A two-dimensional donor with Rashba and Dresselhaus couplings

In effective atomic units, H = ½p² + 0.7σ_xp_y − 0.3σ_yp_x − 1/r, with Pauli matrices σ. The Rashba and Dresselhaus constants are 0.5 and 0.2, with x along [110]. Enclose E, the lowest level with J_z = L_z + σ_z/2 ≡ 1/2 mod 2, in the 2D continuum.

Bounds are rounded outwards (lower ones down, upper ones up), and each ε up to which W ≥ 0 is proved is rounded down. Gaps and percentages come from the printed numbers.

Without the attraction, H₀ has the lowest band ½p² − √((0.7p_y)² + (0.3p_x)²). Its minimum is at |p| = 0.7, where the energy is E₀ = −0.7²/2 = −0.245.

Absorbing the coupling into a matrix gauge field costs at most (0.09 + 0.49)/2, so the diamagnetic inequality gives E ≥ −2 − 0.29 = −2.29. Giving 0.37p² to the attraction puts its lowest level in this sector, n = 1/2, at −2/0.74. Then the band of H₀ − 0.37p² starts at −0.7²/0.52 = −49/52. Together, E ≥ −3.646. From above, the trial function e^(−λr) with n, m, spin = 1/2, 0, ↑ has ⟨H⟩ = 0.5λ² − 2λ, and λ = 2 gives E ≤ −2.

To prove E ≥ ε, show that H − ε has no negative eigenvalue. For a share t of the kinetic energy, write H − ε = [t(p² + λ²)/2 − 1/r] + W. The bracket is diagonal in the Sturmians, which are Coulomb functions with the common exponent λ and ⟨1/r⟩ = 1. Its entries are tλn − 1, with n = radial nodes + |m| + ½, so only the first few are negative. If W ≥ 0, then W ≥ WP(PWP)⁻¹PW for any projector P (Aronszajn), and with P on a few Sturmians that leaves a finite matrix. For one function φ, with w = ⟨s, Wφ⟩ on each Sturmian s, the determinant changes sign, so that one negative eigenvalue is lifted, if ⟨φ, Wφ⟩ + Σw²/(tλn − 1) < 0. Sturmians left out of a table have w = 0.

Take t = 0.67, λ = 2.2 and ε = −2.376. Then the band of H₀ − 0.335p² starts at −0.7²/0.66 = −49/66. That is at least ε + tλ²/2 = −0.7546, so W ≥ 0. For the single Sturmian φ with n, m, spin = 1/2, 0, ↑,
  Wφ = [0.363/r − 0.044 + 0.7σ_xp_y − 0.3σ_yp_x]φ.
The table has each operator's element between s and φ at λ = 1. By scaling, w is their sum with the weights −0.044/2.2 = −0.02, 0.7 and −0.3, plus 0.363 for s = φ.
s (n, m, spin) | overlap | σ_xp_y | σ_yp_x | w | tλn − 1 | w²/(tλn − 1)
1/2, 0, ↑ | 1/2 | 0 | 0 | 0.3530 | −0.263 | −0.4738
3/2, 0, ↑ | −1/2 | 0 | 0 | 0.01000 | 1.211 | 8.3e-5
3/2, 1, ↓ | 0 | √2/4 | −√2/4 | 0.3536 | 1.211 | 0.1032
3/2, −1, ↓ | 0 | −√2/4 | −√2/4 | −0.1414 | 1.211 | 0.01651
The last column and ⟨φ, Wφ⟩ = 0.3530 add up to −0.0010 < 0. That lifts the bracket's only negative entry, so E ≥ −2.376.

A mixture φ = Σ c·s does better, at t = 0.55, λ = 2.5 and ε = −2.3. Then the band of H₀ − 0.275p² starts at −0.7²/0.9 = −49/90. That covers ε + tλ²/2 = −0.58125. With ⟨X⟩ for ⟨s, Xφ⟩ at λ = 2.5,
  w = ⟨s, Wφ⟩ = 1.125·n·c − 0.825⟨1⟩ + 0.7⟨σ_xp_y⟩ − 0.3⟨σ_yp_x⟩.
s (n, m, spin) | c | ⟨1⟩ | ⟨σ_xp_y⟩ | ⟨σ_yp_x⟩ | w | tλn − 1 | w²/(tλn − 1)
1/2, 0, ↑ | 15 | 3.200 | −1.061 | 0.3536 | 4.949 | −0.3125 | −78.38
3/2, 0, ↑ | −1 | −3.600 | 0 | 0 | 1.283 | 1.0625 | 1.549
3/2, 1, ↓ | −2 | −1.200 | 5.303 | −5.303 | 2.918 | 1.0625 | 8.014
3/2, −1, ↓ | 1 | 0.60000 | −5.3033 | −5.3033 | −0.9288 | 1.0625 | 0.8119
5/2, 0, ↑ | 0 | 0.40000 | 1.0607 | −0.35355 | 0.5186 | 2.4375 | 0.11
5/2, 1, ↓ | 0 | 0.6928 | −0.6124 | 0.6124 | −1.184 | 2.4375 | 0.58
5/2, −1, ↓ | 0 | −0.3464 | 0.6124 | 0.6124 | 0.5307 | 2.4375 | 0.12
5/2, 2, ↑ | 0 | 0 | −1.732 | −1.732 | −0.6928 | 2.4375 | 0.20
5/2, −2, ↑ | 0 | 0 | −0.8660 | 0.8660 | −0.8660 | 2.4375 | 0.31
Here Σ cw = 66.19 and the last column sums to −66.69. Their total is negative, so E ≥ −2.3.

Now P takes all Sturmians with n ≤ N. The upper bound is Rayleigh–Ritz's in the same shells, with its own λ, and both are checked in interval arithmetic.
N | functions | λ | t | lower | upper | gap/binding | seconds, given λ
1/2 | 1 | 2.2 | 0.67 | −2.374 | −2.00 | 0.18 | 0.007
3/2 | 4 | 2.1 | 0.68 | −2.2863 | −2.272 | 0.0070 | 0.008
5/2 | 9 | 2.1 | 0.68 | −2.28317 | −2.28257 | 2.9e-4 | 0.008
9/2 | 25 | 2.1 | 0.68 | −2.28305416 | −2.28305348 | 3.3e-7 | 0.009
The binding energy obeys 2.03805348 ≤ E₀ − E ≤ 2.03805416, and relative gaps use its lower end. The earlier lower bounds fall short of the best upper one by 0.34% (diamagnetic inequality), 67% (shared kinetic energy), 4.6% (one-function projection) and 0.83% (mixture).

Perturbation theory from −2 adds −0.29 (|m| = 1) at second order. Its total, −2.29000, is below the best lower bound by 0.34% of the binding energy.

At N = 5/2 and λ = 2.1, a small t leaves more Sturmians with tλn < 1, and a large t makes W ≥ 0 fail sooner:
t | 1/(tλ) | W ≥ 0 is proved up to ε = | lower
0.07 | 6.80 | −0.418 | none found
0.2 | 2.38 | −0.748 | −2.2886
0.4 | 1.19 | −1.291 | −2.28396
0.68 | 0.700 | −2.266 | −2.28317
0.83 | 0.574 | −3.272 | −3.272

The best Ritz function's moments (uncertified), with the first trial's in brackets, are ⟨1/r⟩ ≈ 4.01 (4.00), ⟨r⟩ ≈ 0.498 (0.500), ⟨σ_xp_y⟩ ≈ −0.683 (0) and ⟨σ_yp_x⟩ ≈ 0.255 (0). The weights of abs(m) = 0, 1 and 2 are 0.9099, 0.0881 and 0.0019, with the rest at higher abs(m).

Varying a factor on the coupling:
factor | E₀ | binding at least | at most
0.3 | −0.02205 | 2.0039 | 2.0040
0.7 | −0.1201 | 2.0202 | 2.0203
1 | −0.245 | 2.0380 | 2.0381
1.4 | −0.4802 | 2.0649 | 2.0651